Sums of squares for the antiferromagnetic Ising chain in a tilted field

Each site n ∈ ℤ has a spin ½, with Pauli matrices Xₙ, Yₙ, Zₙ, and

H = Σₙ [XₙXₙ₊₁ − 0.75 Zₙ − 0.5 Xₙ].

Bound the ground-state energy per site, e, by writing H as a constant plus squares.

Bounds are rounded outwards (lower ones down, upper ones up). Gaps come from the printed numbers.

Term by term, e ≥ −2.25. Anticommuting terms do better: (X₁X₂ − 0.75Z₁)² = 1.5625, which leaves −0.5X₁, so e ≥ −1.25 − 0.5 = −1.75.

A square A†A has a nonnegative mean, and a Pauli string's lies in [−1, 1]. Write ≃ for equality once summed over translates.
A = 1 + iY₁ − 4X₂ − 2iY₂ − 4X₃ − iY₃ has A†A = 39 − 8X₂ − 16Z₂ − 8X₃ − 8Z₃ − 4Y₁Y₂ + 32X₂X₃ + 4Y₂Y₃ − 2Y₁Y₃ ≃ 39 − 16X₁ − 24Z₁ + 32X₁X₂ − 2Y₁Y₃.
The summand of H is then ≃ 0.03125 A†A − 1.21875 + 0.0625 Y₁Y₃, so e ≥ −1.21875 − 0.0625 = −1.28125.

A better choice:
B = 10 + 2iY₂ − 7Z₂ − 2X₃ − 2Z₃ − 4iX₁Y₂ + 7X₂X₃ has B†B = 226 − 16X₁ − 56X₂ − 140Z₂ − 40X₃ − 40Z₃ + 56X₁X₂ + 140X₂X₃ + 28Z₂Z₃ + 56X₁Z₂X₃ ≃ 226 − 112X₁ − 180Z₁ + 196X₁X₂ + 28Z₁Z₂ + 56X₁Z₂X₃.
C = 10 − 2X₄ − 5Z₄ + 3iX₁Y₂ + 4iX₂Y₃ − 4iY₂X₃ + 7X₃X₄ + 2X₄X₅ has C†C = 223 − 28X₃ − 40X₄ − 100Z₄ − 8X₅ − 32Z₂Z₃ + 140X₃X₄ + 40X₄X₅ − 24X₁X₃ + 28X₃X₅ − 56X₂Z₃X₄ ≃ 223 − 76X₁ − 100Z₁ + 180X₁X₂ − 32Z₁Z₂ + 4X₁X₃ − 56X₁Z₂X₃.
The summand of H is then ≃ 0.0028 B†B + 0.00245 C†C − 1.17915 − 0.0002 X₁ − 0.001 Z₁ + 0.0102 X₁X₂ − 0.0098 X₁X₃ − 0.0196 X₁Z₂X₃, so e ≥ −1.21995, after subtracting the sizes of the leftover strings.

A better choice:
D = 9 − 3X₂ − 12Z₂ − X₃ − 8iX₁Y₂ + 3Z₁Z₂ + 4X₂X₃ has D†D = 324 − 72Z₁ − 62X₂ − 216Z₂ − 42X₃ + 192X₁X₂ − 48X₁Z₂ + 54Z₁Z₂ + 78X₂X₃ + 24Z₂X₃ + 64X₁Z₂X₃ − 6Z₁Z₂X₃ ≃ 324 − 104X₁ − 288Z₁ + 270X₁X₂ − 48X₁Z₂ + 24Z₁X₂ + 54Z₁Z₂ + 64X₁Z₂X₃ − 6Z₁Z₂X₃.
E = 12 − 2X₂ − 3X₃ − 10Z₃ + 8X₂X₃ − 5iY₃X₄ − 2X₁Z₂X₃ has E†E = 350 − 96X₂ − 104X₃ − 240Z₃ + 12X₁Z₂ + 204X₂X₃ + 40X₂Z₃ + 100X₃X₄ − 30Z₃X₄ − 48X₁Z₂X₃ + 80X₂Z₃X₄ − 20X₁Z₂Z₃X₄ ≃ 350 − 200X₁ − 240Z₁ + 304X₁X₂ + 52X₁Z₂ − 30Z₁X₂ + 32X₁Z₂X₃ − 20X₁Z₂Z₃X₄.
F = 12 − 2X₂ − X₃ − 5Z₁Z₂ + 11X₂X₃ − 2iX₃Y₄ + 5iY₃X₄ − 5X₁Z₂X₃ has F†F = 349 − 70X₂ − 68X₃ + 10X₁Z₂ − 120Z₁Z₂ + 268X₂X₃ + 10Z₃X₄ − 20Z₃Z₄ − 120X₁Z₂X₃ + 10Z₁Z₂X₃ − 110X₂Z₃X₄ + 50X₁Z₂Z₃X₄ ≃ 349 − 138X₁ + 268X₁X₂ + 10X₁Z₂ + 10Z₁X₂ − 140Z₁Z₂ − 230X₁Z₂X₃ + 10Z₁Z₂X₃ + 50X₁Z₂Z₃X₄.
The summand of H is then ≃ 0.00151 D†D + 0.00131 E†E + 0.00058 F†F − 1.15016 − 0.00092 X₁ − 0.00072 Z₁ + 0.03862 X₁X₂ − 0.00144 X₁Z₂ − 0.00274 Z₁X₂ − 0.00034 Z₁Z₂ − 0.00516 X₁Z₂X₃ + 0.00326 Z₁Z₂X₃ − 0.0028 X₁Z₂Z₃X₄, so e ≥ −1.20616, after subtracting the sizes of the leftover strings.

Matrix-product states of bond dimension χ give e ≤ −1.1555 (χ = 2) and −1.1556 (χ = 4 to 32). From its unrounded means, the best has ⟨D†D⟩ = 6.2, ⟨E†E⟩ = 5.95 and ⟨F†F⟩ = 18.1. With their weights these contribute 0.0094 + 0.0078 + 0.0105 = 0.0277 to its excess of about 0.0506 over −1.20616, and the leftover strings the rest. The best product state found has −1.14872, which puts the correlation energy at about 0.00688. Gaps to −1.1556 below are fractions of that.

A semidefinite program finds the best squares built from all strings, of limited length, in a window of sites, with leftover terms of H bounded by their size:

most factors | most sites spanned | window | strings | e ≥ | gap | time
1 | 1 | 4 | 13 | −1.221 | 951% | 0.01 s
1 | 1 | 12 | 37 | −1.207 | 747% | 0.03 s
2 | 2 | 4 | 40 | −1.175 | 282% | 0.03 s
2 | 2 | 10 | 112 | −1.1613 | 83% | 0.3 s
2 | 3 | 6 | 100 | −1.1621 | 94% | 0.2 s
3 | 3 | 4 | 112 | −1.175 | 282% | 0.1 s
3 | 3 | 6 | 208 | −1.1619 | 92% | 2 s
2 | 3 | 10 | 184 | −1.1583 | 39% | 2 s

So −1.1583 ≤ e ≤ −1.1556. The lower bound comes from the row (2, 3, 10), by a separate certificate that is not printed. The row (2, 2, 10) falls from −1.1613 to −1.1627 when the squares may not use Xₙ anywhere, −1.1624 without XₙXₙ₊₁, −1.1623 without YₙXₙ₊₁, −1.1623 without XₙYₙ₊₁, −1.1622 without Zₙ, −1.1622 without the identity, −1.1621 without Yₙ and −1.1616 without XₙZₙ₊₁. Other strings, which it uses no more than these, were not tested.

uncertified mean | best row's optimum | trial state
XₙXₙ₊₁ | −0.799 | −0.810
Zₙ | 0.452 | 0.435
Xₙ | 0.041 | 0.039
XₙZₙ₊₁ | 0.097 | 0.094
ZₙXₙ₊₁ | 0.097 | 0.094
ZₙZₙ₊₁ | 0.295 | 0.260
XₙZₙ₊₁Xₙ₊₂ | 0.289 | 0.290
ZₙZₙ₊₁Xₙ₊₂ | 0.032 | 0.023
XₙZₙ₊₁Zₙ₊₂Xₙ₊₃ | −0.147 | −0.148